A gap from dropping squares of the density: one C–C σ bond and one C–O π bond of pyruvic acid with its C2–C4 bond stretched to 1.75 Å

Pyruvic acid (C₃H₄O₃, SMILES CC(=O)C(=O)O, with its heavy atoms numbered from the left), with its C2–C4 bond stretched from 1.54 to 1.75 Å. Bond lengths in Å: C2–O3 1.20. We keep 4 electrons in 4 localized RHF/6-31G orbitals, and freeze the other 42. Filled in the mean field: 1 = π(C2–O3), 2 = σ(C2–C4). Empty: 3 = σ*(C2–C4), 4 = π*(C2–O3).
H = Σ h_pq E_pq + ½ Σ (pq|rs) (E_pq E_rs − δ_qr E_ps), where E_pq = a†_p↑ a_q↑ + a†_p↓ a_q↓. It is defined by these rounded integrals, in millihartree, with h_pq = h_qp and (pq|rs) = (qp|rs) = (rs|pq). Any others are small, and are set to zero.
h11 = −1782, h22 = −2037, h33 = −1357, h44 = −1475, h12 = −2, h14 = −57, h23 = −124, h24 = −2, h34 = 1
(11|11) = 573, (11|22) = 332, (11|33) = 367, (11|44) = 528, (22|22) = 639, (22|33) = 582, (22|44) = 402, (33|33) = 580, (33|44) = 436, (44|44) = 564
(12|12) = 10, (13|13) = 10, (14|14) = 164, (23|23) = 153, (24|24) = 22, (34|34) = 23
(11|13) = 1, (11|14) = −94, (11|23) = 77, (11|24) = 1, (11|34) = −1, (22|13) = −1, (22|14) = 83, (22|23) = −21, (22|24) = 1, (22|34) = 2, (33|13) = −1, (33|14) = 74, (33|23) = 10, (33|24) = 1, (33|34) = 1, (44|13) = 1, (44|14) = 4, (44|23) = 106, (44|24) = 1, (44|34) = 1
(12|13) = 8, (12|23) = −1, (12|24) = 14, (12|34) = 14, (13|14) = −1, (13|24) = 12, (13|34) = 12, (14|23) = 32, (14|34) = 1, (23|24) = 1, (24|34) = 21

The aim is a proved window on the lowest singlet level, with a gap that comes from an operator below H whose levels can be written down. The exact low levels and their states were computed first, by diagonalization. No proof relies on them, but they were used to pose the problem, and help to choose where to start, which bounds to try or keep and when to stop. A ket such as |u20d⟩ is the normalized, spin-adapted configuration with those occupations n1, n2, …, where u and d are single electrons that raise and lower the running spin by ½ (Condon–Shortley phases, creators in orbital order). Numbers are shown rounded, so 0.00 need not be exactly zero, and bounds are rounded outwards. Any number whose inputs aren't all shown comes from unrounded values, and a list of the lowest or largest may stop within a tie.

Setting up
E₁ ≤ E₂ ≤ … are the levels of H on the 20 singlet configurations of 4 electrons.
Measure energies from ⟨2200|H|2200⟩ = 2h11 + 2h22 + (11|11) + (22|22) + 4(11|22) − 2(12|12) = −2·1782 − 2·2037 + 573 + 639 + 4·332 − 2·10 = −5118. The mean field of |2200⟩, F_pq = h_pq + Σ_r n_r [(pq|rr) − ½(pr|rq)], has F11 = −555, F22 = −744, F33 = 378 and F44 = 199, with the rest at most 3 in size.
The lowest diagonal energies:
  |2200⟩ at 0
  ⟨u20d|H|u20d⟩ = F44 − F11 − (11|44) + 2(14|14) = 199 + 555 − 528 + 2·164 = 554 (π → π*)
  ⟨2u0d|H|2u0d⟩ = F44 − F22 − (22|44) + 2(24|24) = 199 + 744 − 402 + 2·22 = 585 (σ → π*)
  ⟨u2d0|H|u2d0⟩ = F33 − F11 − (11|33) + 2(13|13) = 378 + 555 − 367 + 2·10 = 586 (π → σ*)

A trial state for E₁
Let ψ be the normalized lowest state in a trial space of selected configurations, with the mean μ (an upper bound), the residual r = (H − μ)ψ and the variance σ² = |r|². Select |2200⟩. Then μ = 0.0 and σ² = 54000. Adding a configuration f, with residual r and Δ = H_ff − μ, should lower μ by the second-order gain √(Δ²/4 + r²) − Δ/2 ≈ r²/Δ. Each addition cancels its share of σ², but brings new residuals.
Candidates to add:
  |2020⟩ (σ² → σ*²): r = 153, Δ = 1441, gain 16, share 43%
  |uudd⟩: r = 34.64, Δ = 1255.5, gain 0.955, share 2%
  |udud⟩: r = −44, Δ = 972.5, gain 2.0, share 4%
  |0202⟩ (π² → π*²): r = 164, Δ = 861, gain 30, share 50%
Add |2020⟩ and |0202⟩, the best two of these for μ. Then μ = −45.4 and σ² = 5040. If the first level is E and the second is at least β > μ, then ⟨(H − E)(H − β)⟩ ≥ 0 gives Temple's bound E ≥ μ − σ²/(β − μ), whose last term is the loss.

Dropping every square
For any occupations ν, put ρ_pp = n_p − ν_p and, for p < q, ρ_pq = E_pq + E_qp. With a and b running over these pairs, H = c + Σ u_a ρ_a + W, where W = ½ Σ (a|b) ρ_a ρ_b and u_pq = h_pq + Σ_r [ν_r (pq|rr) − ½(pr|rq)]. Any part of W with a positive definite matrix is a sum of squares and can be dropped, as in Onsager's argument.
Take ν from |2200⟩, so that u_pq = F_pq + ½ Σ_r (ν_r − 1)(pr|rq):
  u11 = −555 + ½(573 + 10 − 10 − 164) = −350.5
  u22 = −744 + ½(10 + 639 − 153 − 22) = −507
  u33 = 378 + ½(10 + 153 − 580 − 23) = 158
  u44 = 199 + ½(164 + 22 − 23 − 564) = −1.5
  u14 = 1 + ½(−94 + 14 − 12 − 4) = −47
  u23 = 1 + ½(8 − 21 − 10 − 21) = −21
  u12 = −2, u24 = 1, u34 = 2
There W has the mean ½ Σ (pq|pq)⟨ρ_pq²⟩ = 10 + 164 + 153 + 22 = 349, so c = −349. The matrix (a|b) is positive definite, by an exact check, so W ≥ 0. That leaves the one-electron operator 1366 + Σ u_pq E_pq. Rotating the orbitals to diagonalize u turns its diagonal into −356.7, −507.7, 158.7 and 4.7. The lowest fillings in this sector:
  2200, one singlet: 1366 − 2·356.7 − 2·507.7 = −362.8
  1201, one singlet: −362.8 + 356.7 + 4.7 = −1.4
  2101, one singlet: −362.8 + 507.7 + 4.7 = 149.6
So E₁ ≥ −363 and E₂ ≥ −2. With β = −2, E₁ ≥ −45.4 − 5040/43.4 = −162.

Keeping squares within bonds
To keep more, split the orbitals into pieces, and keep back from W some squares within single pieces. Borrow ½ε ρ_pq² for each pair across pieces, with ε the least whole number that makes the rest positive definite given Σ ρ_pp = 0. For such a pair u ρ_pq − ½ε ρ_pq² ≥ −(|u| + ε) m, where m can be n_p + n_q, 2 or 4 − n_p − n_q, and we take these for ν_p + ν_q below, at and above 2. What remains is a sum of independent pieces, whose levels add.
The pieces are (1,4) and (2,3). With nothing kept, ε = 0 and level 2 is β = −7, with the second singlet of (1,4). Each round scans a grid of multiples for each square, and a grid of changes to all of them at once. Each row is the best of one scan.
Changing these multiples of squares, with any others as they were (a negative one is borrowed):
  40(ρ14 + 0.3(ρ44 − ρ11))²: ε = 0, β = 167
  40(ρ23 + 0.1(ρ33 − ρ22))²: ε = 0, β = 69
  −100(ρ11 + ρ44)²: ε = 0, β = −7
  25(ρ14 + 0.3(ρ44 − ρ11))², 25(ρ23 + 0.1(ρ33 − ρ22))² and −25(ρ11 + ρ44)²: ε = 0, β = 155
Keep 40(ρ14 + 0.3(ρ44 − ρ11))². Level 2 then has the second singlet of (1,4).
Changing these multiples of squares:
  35(ρ14 + 0.3(ρ44 − ρ11))²: ε = 0, β = 148
  10(ρ23 + 0.1(ρ33 − ρ22))²: ε = 0, β = 187
  −25(ρ11 + ρ44)²: ε = 0, β = 167
  45(ρ14 + 0.3(ρ44 − ρ11))², 5(ρ23 + 0.1(ρ33 − ρ22))² and −25(ρ11 + ρ44)²: ε = 0, β = 179
Keep 10(ρ23 + 0.1(ρ33 − ρ22))². Level 2 then has the second singlet of (1,4). Another round finds nothing worth keeping.
Keeping 40(ρ14 + 0.3(ρ44 − ρ11))² + 10(ρ23 + 0.1(ρ33 − ρ22))², an exact check allows ε = 0. The pairs across pieces take c to −351 and the u_pp to −348.5, −505, 156 and −3.5. Each piece's levels, for 0, 1, 2, … electrons:
  (1,4): 711; 392, 766; singlets 69, 519, 839 and triplet 359; 40, 414; 7
  (2,3): 1010; 515, 1177; singlets 19, 702, 1345 and triplet 661; 166, 828; 312
The lowest sums that can be a singlet:
  nothing excited: −351 + 68.6 + 18.7 = −263.7
  the second singlet of (1,4): −351 + 519.1 + 18.7 = 186.8
  three electrons in (1,4) and one electron in (2,3): −351 + 40.1 + 514.7 = 203.8
So E₁ ≥ −264 and E₂ ≥ 186. With β = 186, E₁ ≥ −45.4 − 5040/231 = −67.3.
Keeping the Coulomb terms was also tried, but no try beats the β = −141 of a diagonal bound without them (computed), so it isn't used. Treating the lowest few configurations exactly was also tried, and gives β = 304 in the best try (computed), but the simpler bounds above are kept.

Improving the trial state for E₁
Candidates to add:
  |u20d⟩: r = −0.177·140 + 0.979·1.4 = −23.4, Δ = 599, gain 0.91, share 11%
  |uudd⟩: r = 0.979·34.6 − 0.18·55 − 0.10·55 = 18.5, Δ = 1301, gain 0.26, share 7%
  |udud⟩ (π σ → σ* π*): r = −0.979·44 + 0.18·4 + 0.10·4 = −42, Δ = 1018, gain 1.7, share 35%
  |0022⟩ (π² σ² → σ*² π*²): r = −0.177·153 − 0.101·164 = −43.6, Δ = 2341, gain 0.81, share 38%
Add |u20d⟩, |udud⟩ and |0022⟩, the best three of these for the window. Then μ = −49.12 and σ² = 640. So E₁ ≥ −49.115 − 640/235 = −51.84. From here, aim for a window of at most 1 on E₁.
The largest |r| are 17 on |2002⟩, 11 on |0ud2⟩ and 10 on |u02d⟩. This step's goal is to bring the window on E₁ below 0.92. Of the cuts on |r| that were tried (10 and 5), take the highest that meets the goal. Add all above 10, which takes the trial space from six to nine configurations. Then μ = −49.42 and σ² = 134. So E₁ ≥ −49.42 − 134/235 = −50.00.

Result
So E₁ lies in [−50, −49.42], a window of 0.58. Diagonalization gives E₁ = −49.527 and E₂ = 483 (computed).
Temple's loss with each β, for the states with σ² = 5040 and 134:
  no squares kept, β = −2: 120 and 2.8
  squares within bonds, β = 186: 22 and 0.57
  the exact E₂, β = 483: 9.5 and 0.25

A second case: one C–O π bond and two lone pairs of pyruvic acid with its O3–C2–C4–O5 dihedral at 90°

Pyruvic acid (C₃H₄O₃, SMILES CC(=O)C(=O)O, with its heavy atoms numbered from the left), turned about its C2–C4 bond so that the dihedral O3–C2–C4–O5 is 90° (from 143°). Bond lengths in Å: C4–O5 1.20. We keep 6 electrons in 4 localized RHF/6-31G orbitals, and freeze the other 40. Filled in the mean field: 1 = p(O6), 2 = π(C4–O5), 3 = p(O5). Empty: 4 = π*(C4–O5).
Now H has these integrals:
h11 = −2352, h22 = −2846, h33 = −2923, h44 = −2272, h12 = −13, h13 = 1, h14 = −70, h23 = 1, h24 = 279
(11|11) = 718, (11|22) = 271, (11|33) = 248, (11|44) = 368, (22|22) = 596, (22|33) = 589, (22|44) = 511, (33|33) = 735, (33|44) = 468, (44|44) = 552
(12|12) = 9, (13|13) = 1, (14|14) = 55, (23|23) = 28, (24|24) = 149, (34|34) = 12
(11|12) = −1, (11|14) = −117, (11|24) = 58, (22|12) = −14, (22|14) = 59, (22|24) = −101, (33|12) = −26, (33|14) = 51, (33|24) = −151, (44|12) = 11, (44|14) = 46, (44|24) = 21
(12|14) = 7, (12|24) = 32, (13|23) = −3, (13|34) = 2, (14|24) = −3, (23|34) = −16

The aim is a proved window on the lowest singlet level, with a gap that comes from an operator below H whose levels can be written down. Again the exact levels and states were used to pose the problem, and help to choose where to start, which bounds to try or keep and when to stop.

Setting up
E₁ ≤ E₂ ≤ … are the levels of H on the 10 singlet configurations of 6 electrons.
Measure energies from ⟨2220|H|2220⟩ = 2h11 + 2h22 + 2h33 + (11|11) + (22|22) + (33|33) + 4(11|22) + 4(11|33) + 4(22|33) − 2(12|12) − 2(13|13) − 2(23|23) = −2·2352 − 2·2846 − 2·2923 + 718 + 596 + 735 + 4·271 + 4·248 + 4·589 − 2·9 − 2 − 2·28 = −9837. The mean field of |2220⟩ has F11 = −606, F22 = −567, F33 = −543, F44 = 206 and F12 = −77, with the rest at most 1 in size.
The lowest diagonal energies:
  |2220⟩ at 0
  ⟨22ud|H|22ud⟩ = F44 − F33 − (33|44) + 2(34|34) = 206 + 543 − 468 + 2·12 = 305 (p(O5) → π*)
  ⟨u22d|H|u22d⟩ = F44 − F11 − (11|44) + 2(14|14) = 206 + 606 − 368 + 2·55 = 554 (p(O6) → π*)
  |2u2d⟩ at 560, |u2d2⟩ at 757, |ud22⟩ at 863

A trial state for E₁
Select |2220⟩. Then μ = 0.0 and σ² = 25400.
Candidates to add:
  |2022⟩ (π² → π*²): r = 149, Δ = 948, gain 23, share 87%
  |0222⟩ (p(O6)² → π*²): r = 55, Δ = 1532, gain 2.0, share 12%
Add |2022⟩, the best one of these for μ. Then μ = −22.87 and σ² = 3670. Instead, |0222⟩ gives μ = −2.0, σ² = 22400.

Dropping every square
Take ν from |2220⟩, so that u_pq = F_pq + ½ Σ_r (ν_r − 1)(pr|rq):
  u11 = −606 + ½(718 + 9 + 1 − 55) = −269.5
  u22 = −567 + ½(9 + 596 + 28 − 149) = −325
  u33 = −543 + ½(1 + 28 + 735 − 12) = −167
  u44 = 206 + ½(55 + 149 + 12 − 552) = 38
  u14 = −1 + ½(−117 + 32 + 2 − 46) = −65.5
  u24 = 1 + ½(7 − 101 − 16 − 21) = −64.5
  u12 = −84.5, u13 = 1, u23 = 1
There W has the mean ½ Σ (pq|pq)⟨ρ_pq²⟩ = 55 + 149 + 12 = 216, so c = −216. The matrix (a|b) is positive definite, by an exact check, so W ≥ 0. That leaves the one-electron operator 1307 + Σ u_pq E_pq. Rotating the orbitals to diagonalize u turns its diagonal into −209.1, −404.8, −167.0 and 57.4. The lowest fillings in this sector:
  2220, one singlet: 1307 − 2·209.1 − 2·404.8 − 2·167.0 = −254.8
  2211, one singlet: −254.8 + 167.0 + 57.4 = −30.4
  1221, one singlet: −254.8 + 209.1 + 57.4 = 11.7
So E₁ ≥ −255 and E₂ ≥ −31. With β = −31, which isn't above μ, there's no bound yet.

Keeping the Coulomb terms
For a diagonal bound, keep back C = ½κ Σ (pp|qq) ρ_pp ρ_qq − ½η Σ ρ_pp² from W, and borrow ½ε ρ_pq² for each p < q, with ε large enough that the rest is positive definite given Σ ρ_pp = 0. Since ρ_pq is at most m = 2 − |n_p + n_q − 2| in size, H is at least the diagonal B = c + Σ u_pp ρ_pp + C − Σ |u_pq| m − ½ε Σ m². Scan 21 pairs of κ and η. With β for level 2 of B, these rows have the best pair and some others:
  κ = 0 and η = 0: ε = 0, β = −189.5
  κ = 0.5 and η = 0: ε = 97.5, β = −491.5
  κ = 0.8 and η = 0: ε = 474.5, β = −2435
  κ = 1 and η = 5: ε = 8685.5, β = −51671
  κ = 1 and η = 10: ε = 4284, β = −25282
  κ = 1 and η = 20: ε = 2084, β = −12122
  κ = 1 and η = 40: ε = 985, β = −5608
With κ = 0 and η = 0, an exact check allows ε = 0, and B is lowest in this sector for these occupations:
  2220, one singlet: −216 + 0 + 0 − 260 + 0 = −476
  1221, one singlet: −216 + 307.5 + 0 − 281 + 0 = −189.5
  2211, one singlet: −216 + 205 + 0 − 132 + 0 = −143
So E₁ ≥ −476 and E₂ ≥ −190. With β = −190, which isn't above μ, there's no bound yet.

Giving the squares back to the lowest configurations
On |2220⟩, |u22d⟩, |22ud⟩, |2u2d⟩ and |0222⟩, B is −476, −189.5, −143, −133 and 97, whereas H_ff is 0, 554, 305, 560 and 1532. On the rest, B ≥ 143. Of six such sets of lowest configurations that were tried, this one best combines a wide gap with a small matrix.
Let i and j run over a model space, and on the span of the other configurations let H be at least a diagonal matrix with entries b_f > e. Completing the square in their amplitudes folds them into the effective Hamiltonian M_ij = H_ij − Σ_f H_if H_fj/(b_f − e) (Löwdin's partitioning). As H − e has no more negative eigenvalues than M − e, and M falls as e rises, level k is at least the lesser of e and M's k-th eigenvalue.
Fold into |2220⟩, |u22d⟩, |22ud⟩, |2u2d⟩ and |0222⟩, with b_f = B_f and e = 55. This e is a round value near the best one, which was found numerically. The largest terms:
  |2202⟩: couplings 12, −2.8, 0, 23, 1; H_ff = 937, b_f − e = 135
  |2ud2⟩: couplings 0, 0, −189, 0, 0; H_ff = 894, b_f − e = 145
  |2022⟩: couplings 149, −45, 0, 174, 9; H_ff = 948, b_f − e = 155
  |u2d2⟩: couplings 0, 0, 8, 0, 1.4; H_ff = 757, b_f − e = 88.5
  |ud22⟩: couplings 4.2, 43, 0, 46, −72; H_ff = 863, b_f − e = 98.5
Then:
  M11 = 0 − 149²/155 − 12²/135 − 4.2²/98.5 = −144
  M22 = 554 − 43²/98.5 − 45²/155 − 2.8²/135 = 522
  M33 = 305 − 189²/145 − 8²/88.5 = 58
  M44 = 560 − 173.95²/155 − 46²/98.5 − 22.6²/135 = 339.5
  M14 = 1 − 149·174/155 − 12·23/135 − 4.2·46/98.5 = −170
M's lower triangle:
  |2220⟩: −144.5
  |u22d⟩: 40, 522
  |22ud⟩: 0, −1, 58
  |2u2d⟩: −170, 91, −1, 339.5
  |0222⟩: 49, 263, −0.1, 14, 1479
Its eigenvalues are −205, 58, 346, 505 and 1549. So E₂ ≥ 55. With β = 55, E₁ ≥ −22.87 − 3674/77.9 = −71.
Keeping squares within bonds was also tried, and gives β = −111 (computed), so it isn't used.

Improving the trial state for E₁
Candidates to add:
  |2u2d⟩ (π → π*): r = −0.15·174 + 0.988·1.4 = −25, Δ = 583, gain 1.1, share 17%
  |ud22⟩: r = 0.1517·53.7 + 0.988·4.24 = 12.3, Δ = 886, gain 0.17, share 4%
  |0222⟩: r = 0.988·55 − 0.15·9 = 53, Δ = 1555, gain 1.8, share 76%
Add |2u2d⟩ and |0222⟩, the best two of these for the window. Then μ = −25.8 and σ² = 364. So E₁ ≥ −25.755 − 364/80.8 = −30.3.

Result
So E₁ lies in [−30.3, −25.7], a window of 4.6. Diagonalization gives E₁ = −26.16 and E₂ = 249 (computed).
Temple's loss with each β, for the states with σ² = 3670 and 364:
  no squares kept, β = −31: no bound
  Coulomb terms, β = −190: no bound
  folding, β = 55: 47 and 4.5
  the exact E₂, β = 249: 13.5 and 1.3